Which of these steps are valid? Checking proposed lower bounds for the ³P energy of Ti¹⁸⁺

In Ti¹⁸⁺, N = 4 electrons move around a fixed nucleus of charge Z = 22. In atomic units their nonrelativistic Hamiltonian is H = Σ h_i + Σ 1/r_ij, with h = −½∇² − Z/r and the second sum over the 6 pairs. We bound E, the lowest energy with total spin S = 1, orbital angular momentum L = 1 and even parity, in the continuum and not just in a basis set. H conserves those and the z components of S and L, so we fix them all. States and levels of H always mean those of this sector. Working is shown rounded, but the final bounds have been verified in interval arithmetic from the exact integrals. Bounds on E are rounded outwards, and other bounds may be too. Some working uses unrounded values, so its last digits may not match, and a number printed as zero may only be small.

Shells and pairs
The levels of h are −Z²/2n², which is −242 for the K shell (1s) and −60.5 for the L shell (2s and 2p). Call everything orthogonal to them external, or X. There h ≥ −Z²/18 = −26.89. The lowest occupation of the shells is K²L², with a one-electron energy of −(5/4)Z² = −605. Its only ³P term comes from the configuration 1s² 2p². Call it Φ. Here are the hydrogenic pair states, with the mean number of pairs that Φ has in each.
pair | number | ⟨r₁₂⟩ | ⟨1/r₁₂⟩
1s² ¹S | 1 | 0.09943 | 13.75
1s2s ¹S | 0 | 0.2805 | 5.100
1s2s ³S | 0 | 0.2846 | 4.134
1s2p ¹P° | 1 | 0.2322 | 5.717
1s2p ³P° | 3 | 0.2446 | 4.966
2p² ³P | 1 | 0.3281 | 3.609

The upper bound
Summed over the pairs, the repulsion is 13.75 + 5.717 + 3·4.966 + 3.609 = 37.97, so the hydrogenic state has the energy −567.03. With Z − q in place of Z in its orbitals, it has −(5/4)(Z² − q²) + 1.726(Z − q). That is least at q = 0.690, and gives E ≤ −567.62. Hydrogenic orbitals with the separate charges 21.6 for 1s and 20 for 2p give E ≤ −568.13.

A valid lower bound to start from
Bazley's inequality says that 1/r₁₂ ≥ Π(Π r₁₂ Π)⁻¹Π for any projector Π on pair states. For each pair we may choose Π according to where the other electrons are, since that commutes with everything that acts on the pair. Take Π to project on the KK, KL or LL pair states, whichever makes the number of K electrons 2. The resulting Hamiltonian conserves the occupation of the shells. With two K electrons, each pair within the K and L shells keeps a repulsion of 1/⟨r₁₂⟩. All other pairs keep nothing.

Φ keeps a repulsion of 10.06 + 4.307 + 3·4.088 + 3.048 = 29.68, which gives an energy of −575.32. Each other occupation that occurs in the sector has a floor under its energy.
occupation | one-electron energy ≥ | lowest term | repulsion kept | floor
K²LX | −571.39 | 1s² 2s ²S | 17.11 | −554.28
K²X² | −537.78 | 1s² ¹S | 10.06 | −527.72
Of the remaining occupations that symmetry doesn't rule out, KL³ has the lowest floor, −423.50.
So −575.33 ≤ E ≤ −568.13. Here, as exercises, are some proposals for other steps that a proof might take. We set them knowing the answers, and any of them may be wrong on purpose. An operator inequality has to hold in every state, so one test function can refute it, but only an argument can confirm it.

Proposal 1
Suppose that an outer electron feels the screening potential 1.5/(r + 0.1). Make its levels exactly solvable, with 1.5/(r + 0.1) ≥ 0.6/r − 0.021/r².
Check: Multiplied by r²(r + 0.1), this says that 0.900r² − 0.0390r + 0.00210 ≥ 0. That needs 0.0390 to be at most 2√(0.900·0.00210) = 0.0869. So the step is valid. The last term lowers (l + ½)² by 0.042, to 2.21 for l = 1. So the 2p level is at least −(22 − 0.6)²/2(0.5 + √2.21)², or −58.1.

Proposal 2
Sharpen Bazley's inequality for the KL and LL pairs of Φ, by letting a pair that leaves its shells attract with strength κ = 4.9. Those pairs now lose Δ = 4.61 of their repulsion, and the parts of ψ/r₁₂ that leave their shells have a total squared norm of σ² = 44.8. The Schur complement cuts the loss to 1/(1/Δ + κ/σ²) = 3.06. Since −554.28 − κ is still high enough, E ≥ −573.79.
Check: The inequality for each pair is right. But a state pays κ once for every pair whose removal leaves the same shells as removing one of those pairs from K²L². The lowest floor after paying is that of K²LX, which has three such pairs, and falls to −554.28 − 3·4.9 = −568.98. That is still above the claim, so the result is valid, though its reason was incomplete.

Proposal 3
Use a mean field. Let σ be the spherically averaged density of Φ, and U its potential. Since Coulomb energies are positive, Σ 1/r_ij ≥ Σ U(r_i) − ½∫σU.
Check: The whole density has the classical energy J = 56.9. So in Φ the right side has the mean J, and the left side 38.0. So the step is false. The positive quantity includes each electron's energy with itself, which is infinite for a point. Onsager's repair spreads each electron over a sphere of radius a, averages U over it, and subtracts N/2a.

Proposal 4
Turn a pair term into a one-electron term. If there are n L electrons, the number of pairs among them is at least 0.5n − 0.5.
Check: There are n(n − 1)/2 pairs. In Φ that is 1, against 0.5. Completing the square for any real n would need the constant 1²/2 = 0.5. But n is a whole number, and 0.5n − n(n − 1)/2 is then at most 0.5, which it reaches at n = 1. So the step is valid.

Proposal 5
Keep part of the repulsion in all the other pair states too. With ψ = 1s² ¹S, V = 1/r₁₂ and Q = 1 − |ψ⟩⟨ψ|, use V ≥ 9.11|ψ⟩⟨ψ| + 0.3QVQ.
Check: Bazley's loss Δ = 13.75 − 1/0.09943 = 3.69 is a Schur complement: it is what the coupling QVψ costs when all of QVQ is there to resist it. With only 0.7 of QVQ left, the cost is Δ/0.7 = 5.28, and it is reached by f = [1 + c(r₁₂ − ⟨r₁₂⟩)]ψ with c = 1/(0.7⟨r₁₂⟩) = 14.4. So ψ can keep up to 8.474, and the step is false.

Proposal 6
For the pair state ψ = 1s2p ³P°, use 1/r₁₂ ≥ w|ψ⟩⟨ψ| with w = ⟨r₁₂⟩/⟨r₁₂²⟩.
Check: Here w = 0.2446/0.07047 = 3.47. The sharpest test is the function f = r₁₂ψ, for which the left side is ⟨f|1/r₁₂|f⟩ = ⟨r₁₂⟩ = 0.245 and the right side is w⟨r₁₂⟩² = 0.208. So the step is valid, and follows from Bazley's inequality, which keeps 1/0.2446 = 4.09.

Proposal 7
Use Onsager's inequality, Σ 1/r_ij ≥ Σ (w∗σ)(r_i) − ½∫σ(w∗σ) − Nw(0)/2 for any charge σ, with w(r) = 1/r for r > 0.13, and (3 − r²/0.13²)/0.26 within.
Check: This w is at most 1/r. The argument also needs the w-energy of the electrons minus σ to be nonnegative, so the Fourier transform of w must be nonnegative. This w is the potential of a charged ball, with the transform (4π/k²)·3(sin u − u cos u)/u³, where u = 0.13k. That is negative at k = 46, so the argument is false.